A particle in a polyiamond of 23 triangles

·· ·· ·· ·· ·· ▲A ·· ·· ··
·· ·· ▲B ▼C ▲D ▼E ▲F ▼G ▲H
▼I ▲J ▼K ▲L ▼M ▲N ▼O ▲P ··
·· ▼Q ▲R ▼S ▲T ▼U ▲V ▼W ··

These equilateral triangles of side 1 are joined along their common edges. Bound the lowest eigenvalue λ₁ of the continuum −∇² with hard walls. How much must be known about the higher levels?

Bounds are rounded outwards (lower ones down, upper ones up), and the tabulated levels μ are rounded down and Ritz values up. Gaps come from the printed bounds.

The area is 23√3/4, so Faber–Krahn gives λ₁ ≥ 1.824. Along the three lattice directions, chord lengths ℓ are at most (4, 4, 3) in D, E, L, M and S; (4, 3, 3) in B, C, F, K, N, O, T and U; (4, 4, 2) in R. Each chord costs at least π²/ℓ², |∇ψ|² is 2/3 of the three squared derivatives' sum, and no triangle, listed or not, has a smaller Σ1/ℓ² than the first, so λ₁ ≥ (2π²/3)(1/16 + 1/16 + 1/9) ≥ 1.553.

Crouzeix–Raviart functions are linear on each triangle and match only at edge midpoints. Their lowest level μ obeys μu = 16u − 4s, where s sums u over the other edges of an edge's two triangles. By Collatz–Wielandt, the largest s/u for any positive u on the 27 inner edges bounds μ from below:

edge | u | s | s/u ≤
AE | 36 | 66 + 58 = 124 | 3.445
BC | 26 | 40 + 51 = 91 | 3.500
BK | 40 | 26 + 44 + 70 = 140 | 3.500
CD | 51 | 26 + 66 + 86 = 178 | 3.491
DE | 66 | 36 + 51 + 86 + 58 = 231 | 3.500
DM | 86 | 51 + 66 + 91 + 94 = 302 | 3.512
EF | 58 | 36 + 66 + 38 + 63 = 203 | 3.500
FG | 38 | 58 + 63 + 11 = 132 | 3.474
FO | 63 | 58 + 38 + 79 + 46 = 221 | 3.508
GH | 11 | 38 | 3.455
IJ | 20 | 44 + 24 = 68 | 3.400
JK | 44 | 40 + 20 + 24 + 70 = 154 | 3.500
JQ | 24 | 20 + 44 + 18 = 82 | 3.417
KL | 70 | 40 + 44 + 91 + 69 = 244 | 3.486
LM | 91 | 86 + 70 + 69 + 94 = 319 | 3.506
LS | 69 | 70 + 91 + 38 + 43 = 242 | 3.508
MN | 94 | 86 + 91 + 79 + 73 = 329 | 3.500
NO | 79 | 63 + 94 + 73 + 46 = 276 | 3.494
NU | 73 | 94 + 79 + 44 + 38 = 255 | 3.494
OP | 46 | 63 + 79 + 18 = 160 | 3.479
PW | 18 | 46 + 16 = 62 | 3.445
QR | 18 | 24 + 38 = 62 | 3.445
RS | 38 | 69 + 18 + 43 = 130 | 3.422
ST | 43 | 69 + 38 + 44 = 151 | 3.512
TU | 44 | 73 + 43 + 38 = 154 | 3.500
UV | 38 | 73 + 44 + 16 = 133 | 3.500
VW | 16 | 18 + 38 = 56 | 3.500

So μ ≥ 16 − 4×151/43 = 84/43, from DM and ST. Liu's bound 1/λ₁ ≤ 1/μ + (0.1893h)² allows for what such functions miss on triangles of side h. With h = 1 it gives λ₁ ≥ 1.825. From above, take a continuous piecewise linear ψ with these values on the lattice with h = 1/2, where dots lie on the wall:

                         ·
                       ·   ·
             ·   ·   ·   4   ·   ·   ·
           ·   6  10  11   9   4   1   ·
 ·   ·   ·   9  15  18  16  10   ·   ·   ·
   ·   3   8  15  20  20  16   8   ·
     ·   5  11  16  18  16  11   5   ·
       ·   5   8  10  10   8   5   ·
         ·   ·   ·   ·   ·   ·   ·

With Σψ² = 4281 and Σψψ′ = 11042 over neighbouring pairs, λ₁ ≤ 32(12843 − 11042)/(12843 + 11042) ≤ 2.413. On finer meshes, the same two methods give:

h | edges | μ | lower | upper | gap/upper | time
1/2 | 123 | 2.17769 | 2.136 | 2.406 | 11% | 10 ms
1/4 | 522 | 2.2334 | 2.222 | 2.309 | 3.8% | 20 ms
1/8 | 2148 | 2.2529 | 2.250 | 2.279 | 1.3% | 50 ms
1/16 | 8712 | 2.25993 | 2.2592 | 2.2692 | 0.44% | 0.4 s (also bounding λ₂ to λ₅)

The finest mesh also proves λ₂ ≥ ρ = 4.72. For a normalized trial state u of energy Λ < ρ and a field σ with div σ = −Λu, let η² = ∫|σ − ∇u|². Lehmann–Goerisch gives 1/λ₁ ≤ 1/Λ + ρη²/(Λ²(ρ − Λ)).

degree | triangles | η² | lower | upper Λ | gap/upper | time
2 | 92 | 0.016 | 2.245 | 2.276 | 1.4% | 10 ms
4 | 92 | 0.0035 | 2.2596 | 2.2664 | 0.30% | 20 ms
2 | 180, graded | 0.0028 | 2.2613 | 2.2667 | 0.24% | 10 ms
4 | 268, graded | 1.8×10⁻⁵ | 2.264094 | 2.264129 | 0.0015% | 40 ms

Keep degree 4 without grading, whose lowest Ritz values are 2.2664, 4.746, 6.390 and 8.435. With n states, ρ must bound level n + 1 and exceed the n-th of these.

n | source of ρ | ρ | λ₁ ≥ | gap/2.2664
1 | two equal discs (Krahn–Szegő) | 3.64 | 2.2570 | 0.41%
1 | h = 1/2 | 4.31 | 2.2589 | 0.33%
1 | h = 1/4 | 4.60 | 2.2594 | 0.31%
1 | h = 1/16 | 4.72 | 2.2596 | 0.30%
2 | h = 1/16 | 6.37 | 2.2608 | 0.25%
4 | h = 1/16 | 9.47 | 2.2616 | 0.21%